Delsarte–Yudin and Cohn–Woo three-point bounds for 11 axes on ℝP⁵ with the Riesz repulsion 1/r⁵

N = 11 undirected axes in ℝ⁶ act as classical particles. Two at an angle θ have the distance r = sin θ. The energy E sums 1/r⁵ over all 55 pairs, and E₀ is its minimum.

Bounds are rounded outwards (lower ones down, upper ones up). The percentages that pairs and triples leave or close come from the printed bounds.

With t = cos²θ, a pair has f(t) = 1/(1 − t)^(5/2). The zonal polynomials of ℝP⁵ are P₁ = (6t − 1)/5, P₂ = (80t² − 48t + 3)/35, P₃ = (112t³ − 120t² + 30t − 1)/21, P₄ = (2304t⁴ − 3584t³ + 1680t² − 240t + 5)/165, … By the addition theorem, each structure factor S_k = 1 + (2/11) Σ_pairs P_k(t) is a sum of squares. For h = Σ c_k P_k,
E = 60.5 c₀ − 5.5 h(1) + Σ_pairs (f − h) + 5.5 Σ_(k≥1) c_k S_k,
so E₀ ≥ 60.5 c₀ − 5.5 h(1) if h ≤ f and c₁, c₂, … ≥ 0.

Where should h touch f? The uniform moments are ⟨t^j⟩ = 1/6, 1/16, … If S₁ to S_m vanished, a particle's 10 partners would have Σ t^j = 11⟨t^j⟩ − 1 = 5/6, −5/16, … up to j = m. Rule m, the Gauss or Radau quadrature for these sums, puts w partners at each root t of a polynomial. As f's derivatives are nonnegative, its Hermite interpolant there is an h ≤ f. Each has c_k ≥ 0, and proves E₀ ≥ 5.5 Σ w f. The last column is the rule's own 1 + Σ w P_(m+1)(t), which no real configuration can make negative. All entries are calculated from the unrounded t and w.
m | polynomial | t (w) | f(t) | lower bound | S_(m+1)
1 | 12t − 1 | 1/12 (10) | 1.243 | 68.365 | 0.87
At m = 2, the rule has a root outside (0, 1). Rule 1 has S₃ = 1.3, S₄ = 0.68, S₅ = 1.2, S₆ = 0.90, S₇ = 1.0, and nothing negative up to k = 12, so by duality those degrees add nothing.

The tangent at t = 0.08 is, to 5 decimals,
h = 1.23177 + 3.34721(t − 0.08)
= 0.964 + 3.34721t
= 1.52186 + 2.78934 P₁.
Here f − h = (t − 0.08)² f⁽²⁾(ξ)/2 ≥ 0, h(1) = 4.3112 and E₀ ≥ 68.36.

Rule 1 needs equiangular axes with Σ_z (x·z)(z·y) = (11/6) x·y. Among the 9 triangles on a pair, positive minus negative products of cosines would number (−1/6)/√t = −0.5774, so 4.2113 would be positive, which isn't an integer. About one particle, each of its partners would see others at azimuthal cosines 0.224 (×4.211), −0.406 (×4.789), so (from the unrounded values) their structure factors on S⁴ would start 0, 0, 1.27, 0.74, 1.19, 1.47.

For three distinct particles x, y, z let u = x·y, v = x·z, p = y·z − uv and q = (1 − u²)(1 − v²). The zonal polynomials of the azimuths about x become Q₀ = 1, Q₁ = p, Q₂ = (5p² − q)/4, Q₃ = (7p³ − 3pq)/4, Q₄ = (21p⁴ − 14p²q + q²)/8, Q₅ = (33p⁵ − 30p³q + 5pq²)/8, … Averaged over triples, for i, j of the parity of k, M_k[i, j] = 9⟨u^i v^j Q_k⟩ + ⟨u^(i+j) (1 − u²)^k⟩ is positive semidefinite, by the same addition theorem, and the Gram determinant requires q ≥ p². A semidefinite program adds this up to total degree D, and interval arithmetic verifies its bound (D = 20 lost precision and is left out).
D | moments | nearest shells t (w) with w > 0.06, uncertified | lower bound | seconds
8 | 14 | 0.08 (10) | no gain | 0.2
12 | 33 | 0.08 (10) | no gain | 0.5
16 | 63 | 0.08 (10) | no gain | 1.4

The best of 1000 numerical descents has, numerically, 4 kinds of site (4 + 4 + 2 + 1). Its pairs lie at t = 0.014 (×4), 0.023 (×2), 0.056 (×8), 0.066 (×4), 0.075 (×8), 0.084 (×4), 0.096 (×4), 0.099 (×2), 0.102 (×2), 0.110 (×4), 0.125 (×8), 0.127 (×4), 0.129 (×1), where f = 1.037, 1.061, 1.156, 1.186, 1.216, 1.246, 1.285, 1.299, 1.309, 1.338, 1.398, 1.403, 1.414 (at the unrounded t). Its verified energy gives 68.365 ≤ E₀ ≤ 68.894. Pairs alone leave 0.77% of the upper bound. Triples close 0% of that at D = 8, 0% at D = 12 and 0% at D = 16, leaving 0.77%.